Cluster expansion of a lattice gas on the stretched triangular lattice: how to share the energy among clusters

The infinite stretched triangular lattice consists of the integer points (x, y) with x + y even, with metric R² = x² + 5y². Each site has an occupation n = 0 or 1, and H = Σ V nᵢnⱼ + Σ W nᵢnⱼnₖ + Σ Y nᵢnⱼnₖnₗ − Σ μ nᵢ, counting each pair once, with couplings labelled by symmetry class. W acts on every image of the triangle (0,0), (2,0), (1,1) (2 per site). Y acts on every image of the parallelogram (0,0), (2,0), (−1,1), (1,1) (2 per site).

class | R² | example | pairs per site
1 | 4 | (0,0) to (2,0) | 1
2 | 6 | (0,0) to (1,1) | 2

Bound the ground-state energy per site, E₀, for (V₁, V₂, W, Y, μ) = (3, 2, 1, −1, 5), (5, 1, −2, 1, 9) and (8, 3, 1, −1, 16).

Lower bounds given as decimals are rounded down. Gaps come from the printed bounds.

With spatial averages θ = ⟨n⟩, P = ⟨nᵢnⱼ⟩, T = ⟨nᵢnⱼnₖ⟩ and U = ⟨nᵢnⱼnₖnₗ⟩, the energy per site is E = V₁P₁ + 2V₂P₂ + 2WT + 2YU − μθ. If a cluster's energy ε averages to E over its symmetry images, then E₀ ≥ min ε. Equal shares divide each coefficient by the number of such terms in the cluster. Optimized shares, from a linear program, move weight between terms that are congruent under the lattice's symmetries. Consistent marginals also allow differences of congruent products that are not in H, which average to zero too. Every bound is checked exactly on all states. The clusters need not be nested, and a site's letter also stands for its value.

sites | cluster | terms in θ, P₁, P₂, T, U | states up to symmetry
4 | a (0,0), b (2,0), c (−1,1), d (1,1) | 4, 2, 3, 2, 1 | 10
5 | a (−2,0), b (0,0), c (2,0), d (−1,1), e (1,1) | 5, 3, 4, 3, 2 | 20
7 | a (0,0), b (2,0), c (−1,1), d (1,1), e (3,1), f (0,2), g (2,2) | 7, 4, 8, 6, 4 | 48
10 | a (−2,0), b (0,0), c (2,0), d (−3,1), e (−1,1), f (1,1), g (3,1), k (−2,2), l (0,2), m (2,2) | 10, 7, 12, 10, 8 | 312
11 | a (−2,0), b (0,0), c (2,0), d (4,0), e (−1,1), f (1,1), g (3,1), k (−2,2), l (0,2), m (2,2), o (4,2) | 11, 8, 12, 10, 8 | 576

The 4-site cluster can be checked by hand. The table below lists its states up to symmetry, with their sums of the terms in θ, P₁, P₂, T, U, and their energies.
For (3, 2, 1, −1, 5), equal shares for (θ, P₁, P₂, T, U) are (−5/4, 3/2, 4/3, 1, −2), which gives ε₁ ≥ −5/2. Adding −(5/12)(a + d) + (5/12)(b + c) − (1/6)(ac + bd) + (1/3)ad, which averages to 0, gives ε₁′ ≥ −5/3.
For (5, 1, −2, 1, 9), equal shares are (−9/4, 5/2, 2/3, −2, 2), which gives ε₂ ≥ −59/12. Adding −(1/20)(a + d) + (1/20)(b + c) − (17/30)(ac + bd) + (17/15)ad, which averages to 0, gives ε₂′ ≥ −22/5.
For (8, 3, 1, −1, 16), equal shares are (−4, 4, 2, 1, −2), which gives ε₃ ≥ −8. Adding −(3/4)(a + d) + (3/4)(b + c) − (1/2)(ac + bd) + ad, which averages to 0, gives ε₃′ ≥ −13/2.

abcd | sums of its terms | 12ε₁ | 6ε₁′ | 12ε₂ | 10ε₂′ | ε₃ | 4ε₃′
0000 | 0, 0, 0, 0, 0 | 0 | 0 | 0 | 0 | 0 | 0
0001 | 1, 0, 0, 0, 0 | −15 | −10 | −27 | −23 | −4 | −19
0010 | 1, 0, 0, 0, 0 | −15 | −5 | −27 | −22 | −4 | −13
0011 | 2, 1, 0, 0, 0 | −12 | −6 | −24 | −20 | −4 | −16
0101 | 2, 0, 1, 0, 0 | −14 | −8 | −46 | −44 | −6 | −26
0110 | 2, 0, 0, 0, 0 | −30 | −10 | −54 | −44 | −8 | −26
0111 | 3, 1, 1, 0, 0 | −11 | −4 | −43 | −41 | −6 | −23
1001 | 2, 0, 1, 0, 0 | −14 | −10 | −46 | −28 | −6 | −26
1011 | 3, 1, 2, 1, 0 | 17 | 7 | −59 | −44 | −3 | −13
1111 | 4, 2, 3, 2, 1 | 24 | 12 | −48 | −40 | −2 | −8

For (3, 2, 1, −1, 5), take particles only where x ≡ 0 mod 3 (3-site cell). Its moments (θ, P₁, P₂, T, U) are (1/3, 0, 0, 0, 0), so E₀ ≤ −5/3. The table gives a lowest state of each cluster under equal shares, and its lower bounds. Gaps, in brackets, are relative to the ordering energy (a uniformly random configuration’s energy minus this one’s), −5/8 + 5/3 = 25/24. Consistent marginals gain nothing over optimized shares on these clusters.

sites | lowest state | equal | optimized
4 | 0110 | −5/2 (80%) | −5/3
5 | 00110 | −2 (32%) | −5/3
7 | 0110001 | −15/7 (46%) | −5/3
10 | 0101001010 | −2 (32%) | −5/3
11 | 10010101001 | −25/11 (58%) | −5/3

So E₀ = −5/3. On 4 sites equal shares pick 0110, which, averaged over the cluster's symmetries, gives ⟨b⟩ = 1 but ⟨a⟩ = 0, although these are congruent.

For (5, 1, −2, 1, 9), take vacancies only where x ≡ 0, 1 mod 5 (5-site cell). Its moments are (3/5, 1/5, 2/5, 1/5, 0), so E₀ ≤ −22/5. Gaps, in brackets, are relative to the ordering energy, −25/8 + 22/5 = 51/40. Consistent marginals gain nothing over optimized shares on these clusters.

sites | lowest state | equal | optimized
4 | 1011 | −59/12 (41%) | −22/5
5 | 10101 | −49/10 (39%) | −22/5
7 | 0110101 | −65/14 (19%) | −22/5
10 | 1011011101 | −377/70 (77%) | −22/5
11 | 10111011011 | −5.096 (55%) | −22/5

So E₀ = −22/5. On 4 sites equal shares pick 1011, which gives ⟨ad⟩ = 1 but ⟨ac⟩ = 1/2.

For (8, 3, 1, −1, 16), take particles only where x − y ≡ 0 mod 4 (2-site cell). Its moments are (1/2, 0, 1/4, 0, 0), so E₀ ≤ −13/2. Gaps, in brackets, are relative to the ordering energy, −35/8 + 13/2 = 17/8. Consistent marginals gain nothing over optimized shares on these clusters.

sites | lowest state | equal | optimized
4 | 0110 | −8 (71%) | −13/2
5 | 10101 | −81/10 (75%) | −13/2
7 | 0110101 | −107/14 (54%) | −13/2
10 | 1010101101 | −38/5 (52%) | −13/2
11 | 10010101001 | −80/11 (36%) | −13/2

So E₀ = −13/2.

The linear programs for the two largest clusters took 0.1 s on 10 sites and 0.3 s on 11 sites.